Zero-point isotope shift between ²⁸Si¹⁹F⁻ and ²⁹Si¹⁹F⁻

The ³Σ⁻ state of ²⁸Si¹⁹F⁻, not rotating and with electron spin ignored, is modelled in cm⁻¹ on the whole line by

H = −4.82719 d²/dx² + V, V = 21530y² − 1900y³ + 1800y⁴ − 400y⁵, y = 1 − e⁻ˣ < 1.

Here x = 1.8(r − 1.709) for a bond length r in Å, and the reduced mass 11.3148 u gives the kinetic coefficient K = 4.82719. V was fitted to CCSD(T)/def2-TZVPPD energies from 1.49 to 2.17 Å (rms error 6 cm⁻¹ about its unrounded minimum) and made to keep a single well outside that range; the rounded numbers define H.

For ²⁹Si¹⁹F⁻ (reduced mass 11.4749 u) V is the same and K = 4.75984. With E(K) the lowest eigenvalue, bound Δ = E(4.82719) − E(4.75984), and the rms spread of r in ²⁸Si¹⁹F⁻. All claims are about this model, not about experiment.

Bounds, including derived ones and any figure marked "at least", are rounded outwards (lower ones down, upper ones up). Percentages of Δ come from the printed bounds, and ⟨V⟩ is the printed upper bound less the kinetic energy.

Sturm's theorem gives V ≥ 20944y², a Morse curve, so at each K used below

E(K) ≥ √(20944K) − K/4.

This is 316.75 for ²⁸Si¹⁹F⁻ and 314.54 for ²⁹Si¹⁹F⁻. The state exp(−px − be⁻ˣ) has kinetic energy Kp/2. For ²⁸Si¹⁹F⁻, p = 66.43 and b = 67 give 160.3351 and ⟨V⟩ ≈ 161.0125, so E ≤ 321.3476, with energy variance 10.57. For ²⁹Si¹⁹F⁻, p = 66.83 and b = 67.4 give 159.0501 and ⟨V⟩ ≈ 160.0549, so E ≤ 319.1050, with energy variance 10.40. From V ≥ 20900y², the next levels are at least 942 and 935.5. Temple's inequality subtracts 10.57/620.65 and 10.40/616.40, leaving the lower bounds 321.3305 and 319.0880.

Subtracting gives −2.4 ≤ Δ ≤ 6.9 with the Morse bound, which does not even fix the sign. But H is linear in K, so E(K) is concave, and the slope Δ/0.06735 lies between those of chords reaching a distance h further out on either side, to fictitious masses. Errors in E are then multiplied by 0.06735/h, while curvature costs more as h grows. With h = 2, the Morse formula gives E(6.82719) ≥ 376.43 and E(2.75984) ≥ 239.73, so

(376.43 − 321.3476)/2 ≤ Δ/0.06735 ≤ (319.105 − 239.73)/2, or 1.85 ≤ Δ ≤ 2.68.

The table repeats this with three grades of bound on E, each also calculated at the fictitious masses. The last multiplies the trial state by a sextic in y (5 ms per mass), which gives [321.3422168, 321.3422169] and [319.0998594, 319.0998595] for the two real ones.

Δ from | Morse | Temple | Temple, 7 functions
subtraction | [−2.4, 6.9] | [2.225, 2.260] | [2.2423573, 2.2423575]
h = 2 | [1.85, 2.68] | [2.03, 2.56] | [2.04, 2.56]
h = 0.7 | [1.6, 2.8] | [2.15, 2.35] | [2.15, 2.35]
h = 0.2 | [0.6, 3.8] | [2.205, 2.281] | [2.211, 2.275]
h = 0.05 | [−4, 9] | [2.205, 2.279] | [2.228, 2.257]
h = 0.01 | [−29, 33] | [2.11, 2.37] | [2.233, 2.252]

With the Morse bound, chords at h = 2 narrow the width from 415% of Δ to 37%. With Temple's, subtraction (1.6% of Δ) beats the best chords (3.3%, at h = 0.05). With 7 functions, subtraction (8.9×10⁻⁶% of Δ) beats the best chords (0.85%, at h = 0.01). The table's best ends give 2.2423573 ≤ Δ ≤ 2.2423575 cm⁻¹. The harmonic rule √21530·(√4.82719 − √4.75984) = 2.25686 is too high by at least 0.014; less the Morse term 0.06735/4 it is 2.24002, too low by at least 0.0023.

The slope dE/dK is ⟨−d²/dx²⟩. Chords to K = 4.82719 ± 0.005, with 11 functions, put it between 33.1681 and 33.1855, so Heisenberg's inequality gives Var x ≥ 1/(4·33.1855). In the other direction, the sum rule Σₙ(Eₙ − E₀)|x₀ₙ|² = 4.82719 gives Var x ≤ 4.82719/(E₁ − E₀). From V ≥ 20900y², E₂ ≥ 1557, and Lehmann's method with 10 functions proves E₁ − E₀ ≥ 634.89. Dividing by the scale 1.8 Å⁻¹, the rms spread of r in ²⁸Si¹⁹F⁻ lies in [4.821, 4.845] pm. A grid solution has 4.833 pm, with 0.90% of the sum rule beyond n = 1 (both uncertified). The harmonic value 4.8070 pm is too low by at least 0.013 pm.

Gaps and ratios use the printed bounds unless stated. Intermediate decimals and uncertified values are each rounded from full precision, but the Morse term is subtracted from the harmonic rule as printed.